Which occupied and virtual blocks of T1 and T2 matter: one C–H σ bond and two C–N σ bonds of morpholine with its C5–H14 bond stretched to 1.25 Å

Morpholine (C₄H₉NO, SMILES C1COCCN1, with its heavy atoms numbered from the left), with its C5–H14 bond stretched from 1.09 to 1.25 Å. Bond lengths in Å: C5–N, C1–N 1.45. We keep 6 electrons in 6 localized RHF/6-31G* orbitals, and freeze the other 42. Filled in the mean field: 1 = σ(C5–N), 2 = σ(C1–N), 3 = σ(C5–H14). Empty: 4 = σ*(C5–H14), 5 = σ*(C5–N), 6 = σ*(C1–N).

H = Σ h_pq E_pq + ½ Σ (pq|rs)(E_pq E_rs − δ_qr E_ps), where E_pq = a_p†a_q + b_p†b_q, and a and b annihilate up and down electrons. Our bounds are for this finite model, defined by these rounded integrals, with h_pq = h_qp, (pq|rs) = (qp|rs) = (rs|pq) and all others zero. Repulsion integrals under 15 were replaced by their mean field. All energies are in millihartree.
h11 = −3258, h22 = −2943, h33 = −2453, h44 = −1805, h55 = −2222, h66 = −1859, h12 = −212, h13 = −104, h14 = −49, h15 = 107, h16 = 58, h23 = 76, h24 = 5, h25 = 93, h26 = 334, h34 = −272, h35 = −95, h36 = −12, h45 = −26, h46 = −34, h56 = −31
(11|11) = 758, (11|22) = 471, (11|33) = 380, (11|44) = 400, (11|55) = 673, (11|66) = 447, (22|22) = 756, (22|33) = 225, (22|44) = 236, (22|55) = 449, (22|66) = 672, (33|33) = 638, (33|44) = 601, (33|55) = 407, (33|66) = 218, (44|44) = 613, (44|55) = 430, (44|66) = 227, (55|55) = 660, (55|66) = 430, (66|66) = 659
(12|12) = 22, (14|14) = 15, (15|15) = 167, (16|16) = 19, (25|25) = 20, (26|26) = 167, (34|34) = 159, (35|35) = 20, (45|45) = 24, (56|56) = 19
(11|12) = 26, (11|15) = −49, (11|23) = −17, (11|25) = −30, (11|26) = −117, (11|34) = 97, (11|35) = 32, (11|45) = 15, (22|12) = 27, (22|15) = −117, (22|16) = −29, (22|24) = 32, (22|26) = −51, (22|34) = 39, (22|35) = 16, (22|36) = 15, (33|13) = 17, (33|14) = 24, (33|15) = 80, (33|24) = −18, (33|25) = −17, (33|26) = −33, (33|36) = −19, (44|14) = 18, (44|15) = 90, (44|24) = −18, (44|25) = −18, (44|26) = −33, (44|36) = −18, (55|12) = 16, (55|15) = −20, (55|25) = −21, (55|26) = −115, (55|34) = 111, (55|35) = 22, (66|12) = 16, (66|15) = −115, (66|16) = −21, (66|24) = 28, (66|26) = −19, (66|34) = 35, (66|35) = 15, (66|36) = 16
(12|16) = −17, (12|25) = −17, (12|56) = 16, (14|45) = 17, (15|26) = 57, (15|34) = 40, (16|56) = −17, (25|56) = −17, (35|45) = 19

We want the energy E of the lowest singlet to within 0.4, using only some blocks of the three-index conditions. A block takes each factor from one class of the mean field's orbitals: occupied (o), {1,2,3}; virtual (v), {4,5,6}. The variational 2-RDM (two-electron reduced density matrix) lower bound, or bootstrap, is a semidefinite program. Its unknowns are the one- and two-body moments (expectation values), and it minimizes ⟨H⟩ under conditions that the true state meets. The moments that it finds, the minimizer, need not be those of any state. They can be taken real, and averaged over spin rotations. We start with the sum rules ⟨N⟩ = 6, ⟨E_pq N⟩ = 6⟨E_pq⟩ and ⟨S²⟩ = 0, and with ⟨O†O⟩ ≥ 0 for every O that removes two electrons (the P condition), adds two (Q) or moves one (G). At each step we try further conditions, shortlist them, and from that list keep the cheapest that meets the target, or else the cheapest that gains at least two thirds as much as the best. A new block can be a matrix of its own, or share one with other blocks, which adds the entries between them. If it joins the last matrix that we kept, we count only the rise in cost.

For orbital 1, say, α1 = a1†a1, β1 = b1†b1, α1′ = 1 − α1, n1 = E11, m1 = 2 − n1, S1 is its spin, and z1 and d1 project on zero and double occupation. A configuration lists the number of electrons in each orbital. The upper bound comes from a truncated configuration-interaction (CI) trial state, here multireference CISD (up to two electrons moved from 222000 or 220200), at −10949.815. Its main configurations, with their weights rounded down, are 222000 97.0%, 220200 1.2%, 202002 0.66%, 022020 0.64%, 112011 0.18%, 121110 0.10%. We build several such states with the help of full CI, which is affordable here, and pick one with a small error. Full CI also guides the search, by showing how much is left to gain. Numbers are computed in floating point unless they are called proved. Proved bounds are rounded outwards. Unproved energies and gains can be off by 1 in their last digit, as we round them so that they add up. Working uses the printed numbers, an expectation value given without working uses the unrounded moments, and a 0 may be a small number rounded.

Step 1. P, Q and G give −10951.755, which leaves a gap of 1.940. We show a few of the moments, rounded, in units of 10⁻⁴. We mostly pick ones that differ a lot from the trial state's, or that a test below depends on.
moment | meaning | trial state | minimizer
m1n5 | holes in σ(C5–N) times electrons in σ*(C5–N) | 294 | 332
m2m3 | holes in σ(C1–N) times holes in σ(C5–H14) | 5 | 211
m3n6 | holes in σ(C5–H14) times electrons in σ*(C1–N) | 5 | 214
n5n6 | electrons in σ*(C5–N) times electrons in σ*(C1–N) | 19 | 107
E31² | a pair from σ(C5–N) to σ(C5–H14) | 26 | 84
E62² | a pair from σ(C1–N) to σ*(C1–N) | −1631 | −1682
E61E25 | electrons from σ(C5–N) to σ*(C1–N) and from σ*(C5–N) to σ(C1–N) | −6 | −20
Against the trial state, the minimizer changes the terms of H that move no electrons by +3.26. Among the others, it saves most on moving a pair from σ(C1–N) to σ*(C1–N) (−0.86), then two electrons from σ(C5–N) and σ(C1–N) to σ*(C5–N) and σ*(C1–N) (−0.78), then a pair from σ(C5–N) to σ*(C5–N) (−0.74).
With K = n4 + n5 + n6 electrons excited, ⟨K(K − 1)⟩/⟨K⟩ would be 1 for double excitations alone. It is 1.03 in the trial state and 2.12 in the minimizer, whose excitations come in larger bunches.

To find the numbered tests, we scan thousands of simple three-index inequalities at the minimizer, and pick a few that it breaks, favouring short ones with a large estimated gain.

Erdahl's T1 condition is ⟨O†O + OO†⟩ ≥ 0 for any sum O of products of three annihilators. The three-body terms cancel.
(1) This tests the amplitude for moving a pair from σ(C5–N) to σ(C5–H14) with the T1 operators u = a1b1a5, v = a2b2a5 and w = a3b3a5, writing (u,v) for ⟨u†v + vu†⟩.
(u,u) = ⟨α1β1α5 + α1′β1′α5′⟩ = ⟨½ n5 + z1 − ½ m1n5⟩ = ½(182) + 76 − ½(332) = 1
(v,v) = ⟨α2β2α5 + α2′β2′α5′⟩ = ⟨½ n5 + z2 − ½ m2n5⟩ = ½(182) + 74 − ½(96) = 117
(w,w) = ⟨α3β3α5 + α3′β3′α5′⟩ = ⟨½ n5 + z3 − ½ m3n5⟩ = ½(182) + 135 − ½(86) = 183
(u,v) = ⟨a2†b2†b1a1⟩ = ⟨½ E21²⟩ = ½(58) = 29
(u,w) = ⟨a3†b3†b1a1⟩ = ⟨½ E31²⟩ = ½(84) = 42
(v,w) = ⟨a3†b3†b2a2⟩ = ⟨½ E32²⟩ = ½(4) = 2
For O = 6u − v − w, (O,O) = 36(1) + 117 + 183 − 12(29) − 12(42) + 2(2) = −512, which is impossible. The trial state gives 121.

T2 is like T1, but for products of a creator followed by two annihilators.
(2) This tests the amplitude for moving two electrons from σ(C5–N) and σ*(C5–N) to σ(C1–N) and σ*(C1–N) with the T2 operators u = b2†a1a2 and v = b5†a2a6.
(u,u) = ⟨α1α2β2′ + α1′α2′β2⟩ = ⟨½ m2 − z2 + ⅔ S1·S2⟩ = ½(169) − 74 + ⅔(−15) = 0.5
(v,v) = ⟨α2β5′α6 + α2′β5α6′⟩ = ⟨½ n6 + ¼ m2n5 − ¼ m2n6 − ¼ n5n6 + ⅓ S2·S5 + ⅓ S2·S6 + ⅓ S5·S6⟩ = ½(170) + ¼(96) − ¼(316) − ¼(107) + ⅓(14) + ⅓(−14) + ⅓(−13) ≈ −1.1, which is already impossible
(u,v) = ⟨a6†b2†b5a1⟩ = ⟨⅙ E21E65 + ⅓ E61E25⟩ = ⅙(−23) + ⅓(−20) = −10.5
For O = u + v, (O,O) = 0.5 + (−1.1) + 2(−10.5) = −21.6, which is impossible. The trial state gives 5.

A condition's cost is its number of Lagrange multipliers: one for an equation or inequality, and r(r + 1)/2 for each spin block with r rows, which makes 2034 for P, Q and G. Its least eigenvalue is that of its matrix at the current minimizer, in the moments' units, with a row for each distinct product of operators. Its gain is the rise in the bound when we add it and solve again.
condition | cost | least eigenvalue | gain
T1 on ooo | 37 | 9765 | 0.000
T1 on oov | 423 | −24 | 0.836
T1 on ovv | 423 | −25 | 0.705
T1 on vvv | 37 | 9774 | 0.000
T2 on o†oo | 423 | −14 | 0.024
T2 on o†ov | 1863 | −30 | 0.782
T2 on o†vv | 423 | 9750 | 0.000
T2 on v†oo | 423 | 9750 | 0.000
T2 on v†ov | 1863 | −25 | 0.599
T2 on v†vv | 423 | −0.69 | 0.000
We keep T1 on oov, and the gap falls to 1.104.

Step 2. The unit is now 10⁻⁵.
moment | meaning | trial state | minimizer
m1n5 | holes in σ(C5–N) times electrons in σ*(C5–N) | 2943 | 3154
m3n6 | holes in σ(C5–H14) times electrons in σ*(C1–N) | 46 | 2014
n4n6 | electrons in σ*(C5–H14) times electrons in σ*(C1–N) | 43 | 1974
E54² | a pair from σ*(C5–H14) to σ*(C5–N) | 295 | 484
E62² | a pair from σ(C1–N) to σ*(C1–N) | −16307 | −16775
⟨K(K − 1)⟩/⟨K⟩ is 1.79, against 1.03 in the trial state.

(3) This tests the amplitude for moving a pair from σ*(C5–H14) to σ*(C5–N) with the T1 operators u = a1a5b5, v = a1a4b4 and w = a1a6b6.
(u,u) = ⟨α1α5β5 + α1′α5′β5′⟩ = ⟨½ m1 + d5 − ½ m1n5⟩ = ½(1768) + 718 − ½(3154) = 25
(v,v) = ⟨α1α4β4 + α1′α4′β4′⟩ = ⟨½ m1 + d4 − ½ m1n4⟩ = ½(1768) + 1326 − ½(439) = 1990.5
(w,w) = ⟨α1α6β6 + α1′α6′β6′⟩ = ⟨½ m1 + d6 − ½ m1n6⟩ = ½(1768) + 731 − ½(439) = 1395.5
(u,v) = ⟨a5†b5†b4a4⟩ = ⟨½ E54²⟩ = ½(484) = 242
(u,w) = ⟨a6†b6†b5a5⟩ = ⟨½ E65²⟩ = ½(346) = 173
(v,w) = ⟨a6†b6†b4a4⟩ = ⟨½ E64²⟩ = ½(14) = 7
For O = 9u − v − w, (O,O) = 81(25) + 1990.5 + 1395.5 − 18(242) − 18(173) + 2(7) = −2045, which is impossible. The trial state gives 1617.

(4) This tests the amplitude for moving an electron from σ(C1–N) to σ*(C5–H14) with the T2 operators u = b2†a2a6, v = b4†a2a6 and w = b5†a2a6.
(u,u) = ⟨α2β2′α6 + α2′β2α6′⟩ = ⟨½ m2 − z2 + ⅔ S2·S6⟩ = 12
(v,v) = ⟨α2β4′α6 + α2′β4α6′⟩ = ⟨½ n6 + ¼ m2n4 − ¼ m2n6 − ¼ n4n6 + ⅓ S2·S4 + ⅓ S2·S6 + ⅓ S4·S6⟩ = 7
(w,w) = ⟨α2β5′α6 + α2′β5α6′⟩ = ⟨½ n6 + ¼ m2n5 − ¼ m2n6 − ¼ n5n6 + ⅓ S2·S5 + ⅓ S2·S6 + ⅓ S5·S6⟩ = 18
(u,v) = ⟨b4†b2α2′ − b4†b2α6⟩ = ⟨½ E42m2 − ⅓ E42n6 − ⅙ E62E46⟩ = 53
(u,w) = ⟨b5†b2α2′ − b5†b2α6⟩ = ⟨½ E52m2 − ⅓ E52n6 − ⅙ E62E56⟩ = 14
(v,w) = ⟨b5†b4α2′ − b5†b4α6⟩ = ⟨⅓ E54m2 − ⅓ E54n6 − ⅙ E52E24 − ⅙ E64E56⟩ = −6
For O = 2u − 2v − w, (O,O) = 4(12) + 4(7) + 18 − 8(53) − 4(14) + 4(−6) = −410, which is impossible. The trial state gives 110.

From here on we list a block on its own only if its least eigenvalue is negative, and among the six lowest for single blocks. We try only a few shared matrices: up to five that add a block to the last matrix that we kept and, from step 3, up to two that pair new blocks of the other type, T1 or T2. Where there are more to choose from, we compare their least eigenvalues, and favour low ones. We solve with 12 conditions, and list 6.
condition | cost | least eigenvalue | gain
T1 on ovv | 423 | −42 | 0.073
T2 on o†ov | 1863 | −38 | 0.080
T2 on v†ov | 1863 | −47 | 0.097
T1 on oov and ooo in one matrix | 262 | −2.3 | 0.009
T1 on oov and ovv in one matrix | 1233 | −112 | 0.303
T1 on oov and vvv in one matrix | 262 | −193 | 0.058
The last addition has cut the gain of T1 on ovv from 0.705 to 0.073. We keep T1 on oov and ovv in one matrix, and the gap falls to 0.801.

Step 3. The unit is now 10⁻⁴.
moment | meaning | trial state | minimizer
m2m3 | holes in σ(C1–N) times holes in σ(C5–H14) | 5 | 155
m3n6 | holes in σ(C5–H14) times electrons in σ*(C1–N) | 5 | 156
n4n6 | electrons in σ*(C5–H14) times electrons in σ*(C1–N) | 4 | 152
E51² | a pair from σ(C5–N) to σ*(C5–N) | −1606 | −1641
E62² | a pair from σ(C1–N) to σ*(C1–N) | −1631 | −1676
⟨K(K − 1)⟩/⟨K⟩ is 1.62, against 1.03 in the trial state.

We solve with 12 conditions, and list 6.
condition | cost | least eigenvalue | gain
T2 on o†ov | 1863 | −2.0 | 0.018
T2 on v†ov | 1863 | −2.4 | 0.026
T1 on oov, ovv and ooo in one matrix | 487 | −2.7 | 0.094
T1 on oov, ovv and vvv in one matrix | 487 | −3.6 | 0.058
T2 on o†vv and v†ov in one matrix | 3987 | −27 | 0.119
T2 on o†ov and v†oo in one matrix | 3987 | −10 | 0.127
We keep T1 on oov, ovv and ooo in one matrix, and the gap falls to 0.707.

Step 4.
moment | meaning | trial state | minimizer
m2m3 | holes in σ(C1–N) times holes in σ(C5–H14) | 5 | 145
m3n6 | holes in σ(C5–H14) times electrons in σ*(C1–N) | 5 | 146
n4n6 | electrons in σ*(C5–H14) times electrons in σ*(C1–N) | 4 | 142
E51² | a pair from σ(C5–N) to σ*(C5–N) | −1606 | −1641
E62² | a pair from σ(C1–N) to σ*(C1–N) | −1631 | −1674
Against the trial state, the minimizer changes the terms of H that move no electrons by +1.87. Among the others, it saves most on moving a pair from σ(C1–N) to σ*(C1–N) (−0.72), then a pair from σ(C5–N) to σ*(C5–N) (−0.59), then two electrons from σ(C5–N) and σ(C1–N) to σ*(C5–N) and σ*(C1–N) (−0.53).
⟨K(K − 1)⟩/⟨K⟩ is 1.56, against 1.03 in the trial state.

We solve with 10 conditions, and list 5.
condition | cost | least eigenvalue | gain
T2 on o†ov | 1863 | −1.2 | 0.008
T2 on v†ov | 1863 | −1.7 | 0.019
T1 on oov, ovv, ooo and vvv in one matrix | 552 | −0.98 | 0.036
T2 on o†vv and v†ov in one matrix | 3987 | −24 | 0.086
T2 on v†oo and v†vv in one matrix | 1656 | −7.9 | 0.006
We keep T2 on o†vv and v†ov in one matrix, and the gap falls to 0.621.

Step 5.
moment | meaning | trial state | minimizer
m2m3 | holes in σ(C1–N) times holes in σ(C5–H14) | 5 | 37
m3n6 | holes in σ(C5–H14) times electrons in σ*(C1–N) | 5 | 38
n4n6 | electrons in σ*(C5–H14) times electrons in σ*(C1–N) | 4 | 36
E51² | a pair from σ(C5–N) to σ*(C5–N) | −1606 | −1641
E62² | a pair from σ(C1–N) to σ*(C1–N) | −1631 | −1669

We solve with 9 conditions, and list 5.
condition | cost | least eigenvalue | gain
T2 on o†ov | 1863 | −0.07 | 0.000
T2 on o†vv, v†ov and o†oo in one matrix | 2934 | −2.9 | 0.087
T2 on o†vv, v†ov and o†ov in one matrix | 7209 | −0.91 | 0.039
T2 on o†vv, v†ov and v†oo in one matrix | 2934 | −0.30 | 0.017
T2 on o†vv, v†ov and v†vv in one matrix | 2934 | −0.29 | 0.014
We keep T2 on o†vv, v†ov and o†oo in one matrix, and the gap falls to 0.534.

Step 6. The unit is now 10⁻⁵.
moment | meaning | trial state | minimizer
m2 | holes in σ(C1–N) | 1575 | 1643
n5 | electrons in σ*(C5–N) | 1656 | 1721
n6 | electrons in σ*(C1–N) | 1573 | 1641
E51² | a pair from σ(C5–N) to σ*(C5–N) | −16061 | −16348
E62² | a pair from σ(C1–N) to σ*(C1–N) | −16307 | −16675

We solve with 7 conditions, and list 3.
condition | cost | least eigenvalue | gain
T2 on o†vv, v†ov, o†oo and o†ov in one matrix | 8910 | −14 | 0.106
T2 on o†vv, v†ov, o†oo and v†oo in one matrix | 3744 | −2.7 | 0.014
T2 on o†vv, v†ov, o†oo and v†vv in one matrix | 3744 | −3.8 | 0.029
We keep T2 on o†vv, v†ov, o†oo and o†ov in one matrix, and the gap falls to 0.428.

Step 7.
moment | meaning | trial state | minimizer
m2 | holes in σ(C1–N) | 1575 | 1631
n5 | electrons in σ*(C5–N) | 1656 | 1710
n6 | electrons in σ*(C1–N) | 1573 | 1630
E51² | a pair from σ(C5–N) to σ*(C5–N) | −16061 | −16321
E62² | a pair from σ(C1–N) to σ*(C1–N) | −16307 | −16630
Against the trial state, the minimizer changes the terms of H that move no electrons by +1.22. Among the others, it saves most on moving a pair from σ(C1–N) to σ*(C1–N) (−0.54), then a pair from σ(C5–N) to σ*(C5–N) (−0.43), then two electrons from σ(C5–N) and σ(C1–N) to σ*(C5–N) and σ*(C1–N) (−0.28).

We solve with 5 conditions, and list 2.
condition | cost | least eigenvalue | gain
T2 on o†vv, v†ov, o†oo, o†ov and v†oo in one matrix | 5445 | −5.9 | 0.022
T2 on o†vv, v†ov, o†oo, o†ov and v†vv in one matrix | 5445 | −5.4 | 0.050
We keep T2 on o†vv, v†ov, o†oo, o†ov and v†vv in one matrix, and the gap falls to 0.378.

T2′ extends T2 by letting each of its two squares add its own single annihilators, on any of the same orbitals, to O.
These seven additions cost 23419, and meet the target. Leaving out each matrix in turn would lose 0.002 and 0.329. So T1 on oov, ovv and ooo in one matrix, the costliest that the target can spare, could now be dropped, which would save 2143 and leave a gap of 0.380. For comparison, P, Q and G would leave 0.671 with all of T1 at a cost of 2695, or 0.355 with all of T2′ at a cost of 30201.

For the conditions that we kept, the Lagrange multipliers write H as a constant plus terms with nonnegative expectation values (a sum-of-squares certificate, too long to print). Rounding them and the trial state, checking in exact arithmetic and rounding the result outwards proves −10950.193 ≤ E ≤ −10949.814.
Evaluating the certificate in the trial state shows where the remaining gap is, rounded so as to add up: 0.004 in P, 0.089 in G, 0.002 in T1 on oov, ovv and ooo in one matrix and 0.283 in T2 on o†vv, v†ov, o†oo, o†ov and v†vv in one matrix. The other condition has under 0.001. Full CI gives −10950.141, so 0.326 of the gap is the trial state's own error.